Two-dimensional LiHe⁴⁺ at a bond length of 0.6 in a trap: a lower bound from the local energy, built term by term

An electron moves in the xz plane around two fixed nuclei on the z axis: A, of charge 3, at z = −0.3, and B, of charge 2, at z = 0.3. Its distances are a from A, b from B and r from the origin. A harmonic trap of frequency 25 is centred on the origin. E is the ground-state energy. In atomic units, without the constant Coulomb energy between A and B,
  H = −∇²/2 + V, with V = −3/a − 2/b + 625r²/2.
A large variational calculation gives E ≈ 2.3980 (computed). The task is to prove a lower bound without a basis set.

Use the elliptic coordinates λ = 5(a + b)/3 and μ = 5(a − b)/3, and let p = λ² − μ², so that λ ≥ 1, −1 ≤ μ ≤ 1 and V = 225(−1 + λ² + μ²)/8 − 50λ/(3p) + 10μ/(3p). The lowest state is unique and has no nodes, so it is a function of λ and μ. With Δ = ∇²,
  |∇λ|² = 100(λ² − 1)/(9p), |∇μ|² = 100(1 − μ²)/(9p), ∇λ·∇μ = 0, Δλ = 100λ/(9p), Δμ = −100μ/(9p).

The local energy of φ = exp(−S) is
  W = Hφ/φ = V + ΔS/2 − |∇S|²/2.
For any state ψ of this form, integration by parts gives ⟨ψ|H − W|ψ⟩ = ∫|∇ψ − ψ∇φ/φ|²/2 ≥ 0, so E ≥ inf W (Barta's inequality). Here S must be finite inside the region. It may have cusps, but no kink across a line, which would add a delta function to W. W is concave in the coefficients of S, so optimizing them is a convex problem with one constraint for each configuration, and only a few constraints are active. Adding a multiple of f to S changes W at the rate Δf/2 − ∇S·∇f. It can raise the best bound by at most its coefficient times the sum of these rates, weighted by the active constraints' Lagrange multipliers. Limits are for ε → 0⁺. Where W diverges, the constraint is that its leading coefficient is not negative, and the rates are those of that coefficient. The rates use the printed coefficients. Multipliers and optimized values are only computed. The multipliers add up to 1, apart from those where W diverges, and negligible ones are left out. “Proved” means that W ≥ the bound, with its denominators cleared, was verified rigorously for all configurations by Bernstein subdivision. Proved bounds are rounded down, and the gaps and their percentages come from the bounds and E as printed.

Start with S = αλ + βμ, for which
  W = −50α²(λ² − 1)/(9p) − 50β²(1 − μ²)/(9p) + 225(−1 + λ² + μ²)/8 + 50(α − 3)λ/(9p) + 10(3 − 5β)μ/(9p).
With β = 0.6 and α = 3.1, E ≥ −17.1 is proved, which leaves a gap of 19 to the computed E.
At the optimum, the active constraints are:
  (1) λ = 1.083, μ = 1 (on the axis, 0.025 from B): multiplier 0.5
  (2) λ = 1.083, μ = −1 (on the axis, 0.025 from A): multiplier 0.5
Constraint (1) lies on μ = 1, where
  W = −50α²/9 + 225λ²/8 + 10(3 − 5β)/(9(λ² − 1)) + 50(α − 3)λ/(9(λ² − 1)).

Each new term comes from a scan of simple ones, with constants sized from the variational wave function. Every candidate in turn is added, with all the coefficients roughly optimized, and one is picked by how much of the gap it closes, with a penalty for a long Δf. The other candidates shown are sampled afterwards, favouring those that gain, but leaving out any that beat it or nearly tie. Pairs of the candidates shown are tried too, though some may be skipped. A pair is kept only if it looks clearly better than those tried that include the term picked and have no tiny coefficient. The search also tries dropping a term that it added earlier, or changing any constant in it. These tries are reported only when they are adopted.

Round 1. About 50 candidates are tried for a term γf, including these:
  f = μ⁴, Δf = 400(3μ² − 4μ⁴)/(9p).
  f = ln(1.2 + μ), Δf = (100(μ² − 1)/(1.2 + μ)² − 100μ/(1.2 + μ))/(9p).
  f = μ²/(3 + λ), Δf = (200(1 − 2μ²)/(3 + λ) − 100λμ²/(3 + λ)² + 200μ²(λ² − 1)/(3 + λ)³)/(9p).
  f = λ/(3 + λ), Δf = (100λ/(3 + λ) + 100(2 − 3λ²)/(3 + λ)² + 200(λ³ − λ)/(3 + λ)³)/(9p).
With all the coefficients optimized again:
  f | rates at (1), (2) | weighted sum | best γ | bound
  μ⁴ | −130, −130 | −130 | −0.24 | −2.9
  ln(1.2 + μ) | −15, 160 | 73 | 0.24 | −3.9
  μ²/(3 + λ) | −16, −16 | −16 | −0.85 | −6.0
  λ/(3 + λ) | −0.43, −0.43 | −0.43 | −21 | −7.5
Keep μ⁴, so that S = αλ + βμ + γμ⁴.
With γ = −0.24, β = 0.2 and α = 2.7, E ≥ −3 is proved, which leaves a gap of 5.4.
At the optimum, the active constraints are:
  (1) λ = 1.096, μ = −0.15 (0.28 from A): multiplier 0.98
  (2) λ = 1.1, μ = −0.99 (0.033 from A): multiplier 0.02

Round 2. About 50 candidates are tried for a term δf, including these:
  f = 1/(3 + λ + μ), Δf = (100(μ − λ)/(3 + λ + μ)² + 200(λ² − μ²)/(3 + λ + μ)³)/(9p).
  f = λ², Δf = 200(2λ² − 1)/(9p).
  f = 1/λ, Δf = 100(1/λ − 2/λ³)/(9p).
  f = ln(3 + μ), Δf = (100(μ² − 1)/(3 + μ)² − 100μ/(3 + μ))/(9p).
  f = ln(λ), Δf = 100/(9λ²p).
One more from the sample is left out, because its weighted sum of rates is unreliable.
With all the coefficients optimized again:
  f | rates at (1), (2) | weighted sum | best δ | bound
  1/(3 + λ + μ) | 0.25, −1.9 | 0.21 | 6.8 | −2.0
  λ² | 2.0, 8.3 | 2.1 | 0.98 | −1.1
  1/λ | 1.4, 8.3 | 1.5 | 1.1 | −1.5
  ln(3 + μ) | −0.98, 11 | −0.74 | −3.0 | −1.9
  ln(λ) | −0.75, −4.9 | −0.83 | −2.2 | −1.3
Keep λ², so that S = αλ + βμ + γμ⁴ + δλ².
With δ = 1, γ = −0.2, β = 0.06 and α = 0.84, E ≥ −1.2 is proved, which leaves a gap of 3.6.
At the optimum, the active constraints are:
  (1) λ = 1, μ = −0.1 (between A and B, 0.27 from A): multiplier 0.58
  (2) λ = 1.235, μ = −0.1 (0.34 from A): multiplier 0.42
  (3) λ = 1, μ = ε − 1 (at A): εW → 25α/9 + 25β/9 − 100γ/9 + 50δ/9 − 10, multiplier 0.05
Constraint (1) lies on λ = 1, where
  W = 25(64γ + 27)μ²/24 + 50(α + 2δ − 3)/(9(1 − μ²)) + 10(3 − 5β)μ/(9(1 − μ²)) − 200γμ⁴/(9(1 − μ²)) − 50(β + 4γμ³)²/9.

Round 3. About 40 candidates are tried for a term ηf, including these:
  f = ln(3 − μ²), Δf = (200(2μ² − 1)/(3 − μ²) + 400(μ⁴ − μ²)/(3 − μ²)²)/(9p).
  f = ln(1 + μ²), Δf = (200(1 − 2μ²)/(1 + μ²) + 400(μ⁴ − μ²)/(1 + μ²)²)/(9p).
  f = μ²/(1 + μ²), Δf = (200(1 − 2μ²)/(1 + μ²) + 200(6μ⁴ − 5μ²)/(1 + μ²)² + 800(μ⁴ − μ⁶)/(1 + μ²)³)/(9p).
  f = 1/(3 + λ + μ).
With all the coefficients optimized again:
  f | rates at (1), (2), (3) | weighted sum | best η | bound
  ln(3 − μ²) | −3.7, −2.4, 2.8 | −3.0 | −1.0 | 1.74
  ln(1 + μ²) | 11, 7.1, −2.8 | 9.2 | 0.37 | 1.66
  μ²/(1 + μ²) | 10, 6.8, −1.4 | 8.6 | 0.38 | 1.21
  1/(3 + λ + μ) | −0.17, 0.64, −0.62 | 0.14 | 5.0 | −0.50
Keep ln(3 − μ²), so that S = αλ + βμ + γμ⁴ + δλ² + η ln(3 − μ²).
With η = −1.04, δ = 1, γ = −0.393, β = 0.32 and α = 0.756, E ≥ 1.72 is proved, which leaves a gap of 0.68.
At the optimum, the active constraints are:
  (1) λ = 1, μ = 0.24 (between A and B, 0.23 from B): multiplier 0.57
  (2) λ = 1.24, μ = −0.91 (0.099 from A): multiplier 0.35
  (3) λ = 1, μ = −0.91 (between A and B, 0.027 from A): multiplier 0.08

Round 4. About 40 candidates are tried for a term ζf, including these:
  f = μ³, Δf = 100(2μ − 3μ³)/(3p).
  f = μ⁴/λ, Δf = 100(12μ²/λ − 2μ⁴/λ³ − 15μ⁴/λ)/(9p).
  f = ln(0.1 + μ²), Δf = (200(1 − 2μ²)/(0.1 + μ²) + 400(μ⁴ − μ²)/(0.1 + μ²)²)/(9p).
  f = 1/(3 + μ), Δf = (100μ/(3 + μ)² + 200(1 − μ²)/(3 + μ)³)/(9p).
  f = μ²/(0.3 + λ), Δf = (200(1 − 2μ²)/(0.3 + λ) − 100λμ²/(0.3 + λ)² + 200μ²(λ² − 1)/(0.3 + λ)³)/(9p).
With all the coefficients optimized again:
  f | rates at (1), (2), (3) | weighted sum | best ζ | bound
  μ³ | 6.9, 6.1, 25 | 8.1 | 0.064 | 2.07
  μ⁴/λ | 3.5, 8.5, −34 | 2.3 | no gain (meaning under about 1% of what is left to gain)
  ln(0.1 + μ²) | −1.2, −13, −53 | −9.5 | −0.0042 | 1.77
  1/(3 + μ) | 0.96, −0.95, −3.9 | −0.097 | −4.4 | 2.01
  μ²/(0.3 + λ) | 5.9, 3.4, −39 | 1.4 | no gain
Keep μ³, so that S = αλ + βμ + γμ⁴ + δλ² + η ln(3 − μ²) + ζμ³.
With ζ = 0.063, η = −1.28, δ = 1, γ = −0.384, β = 0.41 and α = 0.746, E ≥ 2.05 is proved, which leaves a gap of 0.35.
At the optimum, the active constraints are:
  (1) λ = 1.238, μ = 0.31 (0.28 from B): multiplier 0.38
  (2) λ = 1, μ = −0.55 (between A and B, 0.14 from A): multiplier 0.33
  (3) λ = 1.244, μ = −0.54 (0.21 from A): multiplier 0.23
  (4) λ = 1, μ = 0.3 (between A and B, 0.21 from B): multiplier 0.06
  (5) λ = 1, μ = ε − 1 (at A): εW → 25α/9 + 25β/9 − 100γ/9 + 50δ/9 + 25ζ/3 + 25η/9 − 10, multiplier 0.78
  (6) λ = 1 + ε, μ = 1 (at B): εW → 25α/9 − 25β/9 − 100γ/9 + 50δ/9 − 25ζ/3 + 25η/9 − 20/3, multiplier 0.14

Round 5. About 35 candidates are tried for a term κf, including these:
  f = ln(0.1 + λ²μ²), Δf = (200(λ² − μ²)/(0.1 + λ²μ²) + 400(λ²μ⁴ − λ⁴μ²)/(0.1 + λ²μ²)²)/(9p).
  f = μ⁶, Δf = 200(5μ⁴ − 6μ⁶)/(3p).
  f = ln(1.5 − μ²), Δf = (200(2μ² − 1)/(1.5 − μ²) + 400(μ⁴ − μ²)/(1.5 − μ²)²)/(9p).
  f = μ⁴/λ², Δf = 200(2μ²/λ² − μ⁴/λ⁴ − 2μ⁴/λ²)/(3p).
  f = μ²/(1 + μ²).
  f = 1/(1.2 + μ), Δf = (100μ/(1.2 + μ)² + 200(1 − μ²)/(1.2 + μ)³)/(9p).
  f = λμ³, Δf = 200λ(3μ − 4μ³)/(9p).
With all the coefficients optimized again:
  f | rates at (1), (2), (3), (4), (5), (6) | weighted sum | best κ | bound
  ln(0.1 + λ²μ²) | −39, −7.8, −30, −20, 0, 0 | −25 | −0.0018 | 2.104
  μ⁶ | 0.87, 15, 7.7, 1.2, −17, −17 | −8.5 | −0.013 | 2.154
  ln(1.5 − μ²) | −3.1, −12, −6.7, −5.0, 11, 11 | 3.1 | 0.028 | 2.124
  μ⁴/λ² | 2.3, 17, 8.0, 4.9, −17, −17 | −7.0 | no gain
  μ²/(1 + μ²) | 0.79, −0.93, −0.38, 1.7, −1.4, −1.4 | −1.3 | −0.085 | 2.145
  1/(1.2 + μ) | 4.6, 35, 19, 7.3, −69, 0.57 | −36 | −0.0013 | 2.099
  λμ³ | 5.7, −18, −9.8, 7.7, 5.6, −5.6 | −2.0 | no gain
Some of their pairs, including the one that looked best, as κf + νg:
  f | g | best κ, ν | bound
  ln(1.5 − μ²) | μ²/(1 + μ²) | 0.0099, −0.070 | 2.16
  μ⁶ | 1/(1.2 + μ) | −0.021, 0.0014 | 2.17
  ln(0.1 + λ²μ²) | 1/(1.2 + μ) | −0.0015, −0.00097 | 2.13
  ln(1.5 − μ²) | 1/(1.2 + μ) | 0.21, 0.013 | 2.24
Keep ln(1.5 − μ²) and 1/(1.2 + μ), so that S = αλ + βμ + γμ⁴ + δλ² + η ln(3 − μ²) + ζμ³ + κ ln(1.5 − μ²) + ν/(1.2 + μ).
With ν = 0.013, κ = 0.21, ζ = 0.0965, η = −1.706, δ = 1.01, γ = −0.3302, β = 0.4404 and α = 0.7206, E ≥ 2.239 is proved, which leaves a gap of 0.16.

In all, S = 0.7206λ + 0.4404μ − 0.3302μ⁴ + 1.01λ² − 1.706 ln(3 − μ²) + 0.0965μ³ + 0.21 ln(1.5 − μ²) + 0.013/(1.2 + μ)
gives E ≥ 2.239. The gap is 0.82% of the first one. Optimized, all the terms give 2.242, and leaving out one that was added earlier would give:
  without μ⁴: 0.62
  without λ²: −1.2
  without ln(3 − μ²): 1.47
  without μ³: 1.76
  without ln(1.5 − μ²): 2.10